Particular solutions in a convex quadrilateral

The vertices are A(0, 0), B(2, 1), C(4, 4) and D(0, 3), anticlockwise. Enclose the lowest eigenvalues of the continuum −∇² with hard walls.

Bounds are rounded outwards (lower ones down, upper ones up), and the relative error ε is rounded up.

In polar coordinates about a corner, with θ = 0 on the next side and continuous across the polygon, write [ν] = J_ν(1.7r) sin νθ. If ν is a multiple of 180°/angle, this vanishes on both adjacent sides. The sum u of the terms below solves −∇²u = 1.7²u exactly, and is fitted to be small on the walls. Every fit starts from an accurate finite-element estimate of the level.

corner | angle | terms | r, θ at (1.2, 2) | value there
A | 63.43° | −0.59[2.838] + 0.11[5.675] | 2.332, 32.5° | −0.2606
B | 150.26° | 0.71[1.198] + 0.13[2.396] − 0.36[3.594] − 0.18[4.792] + 0.27[5.990] | 1.281, 72.3° | 0.4267
C | 42.27° | −0.12[4.258] | 3.441, 21.5° | −0.0464
D | 104.04° | 1.74[1.730] − 0.16[3.460] − 0.06[5.190] | 1.562, 50.2° | 0.8755

side | u at its midpoint, corner by corner | proved bound on its size along the side
AB | −0.001 + 0.008 = 0.007 | 0.036
BC | 0.084 − 0.094 = −0.010 | 0.029
CD | 0.100 − 0.111 = −0.011 | 0.022
DA | −0.001 + 0.004 = 0.003 | 0.025

On the disc of radius 1.2 about (1.2, 2), the angular mean of u is 0.995 J₀(1.7r), whose square integrates to 0.995²π×1.2²(J₀² + J₁²), with J₀ = 0.201 and J₁ = 0.574 at the rim. So ‖u‖ ≥ 1.28. Then ε = (wall maximum)√area/‖u‖ ≤ 0.036√8/1.28 ≤ 0.080, and Moler–Payne puts a level between 1.7²/(1 ± ε), in [2.67, 3.15]. It is λ₁, since finite elements prove λ₂ ≥ 5.78. Longer sums, with the wavenumber refitted, give:

terms | relative error ε | lower | upper | time
16 | 0.0049 | 2.905 | 2.934 | 0.1 s
24 | 0.00087 | 2.9167 | 2.9219 | 0.2 s
32 | 0.00016 | 2.91880 | 2.91975 | 0.3 s
40 | 2.0×10⁻⁵ | 2.91921 | 2.91934 | 0.2 s
48 | 6.5×10⁻⁶ | 2.919258 | 2.919297 | 0.3 s

With one corner left out and all 32 terms placed at the others, ε is 0.020 without B (ν = 1.198), 0.0025 without D (ν = 1.730), 0.0011 without A (ν = 2.838) and 0.00025 without C (ν = 4.258).

Higher levels are enclosed in the same way, and numbered by finite-element bounds on their neighbours.

level | the one before ≤ | the next ≥ | ε, 48 terms | enclosure
2 | 2.92 | 8.13 | 4.7×10⁻⁶ | 5.833218 to 5.833274
3 | 5.84 | 9.38 | 2.9×10⁻⁶ | 8.224162 to 8.224210
4 | 8.23 | 12.3 | 7.9×10⁻⁶ | 9.50504 to 9.50520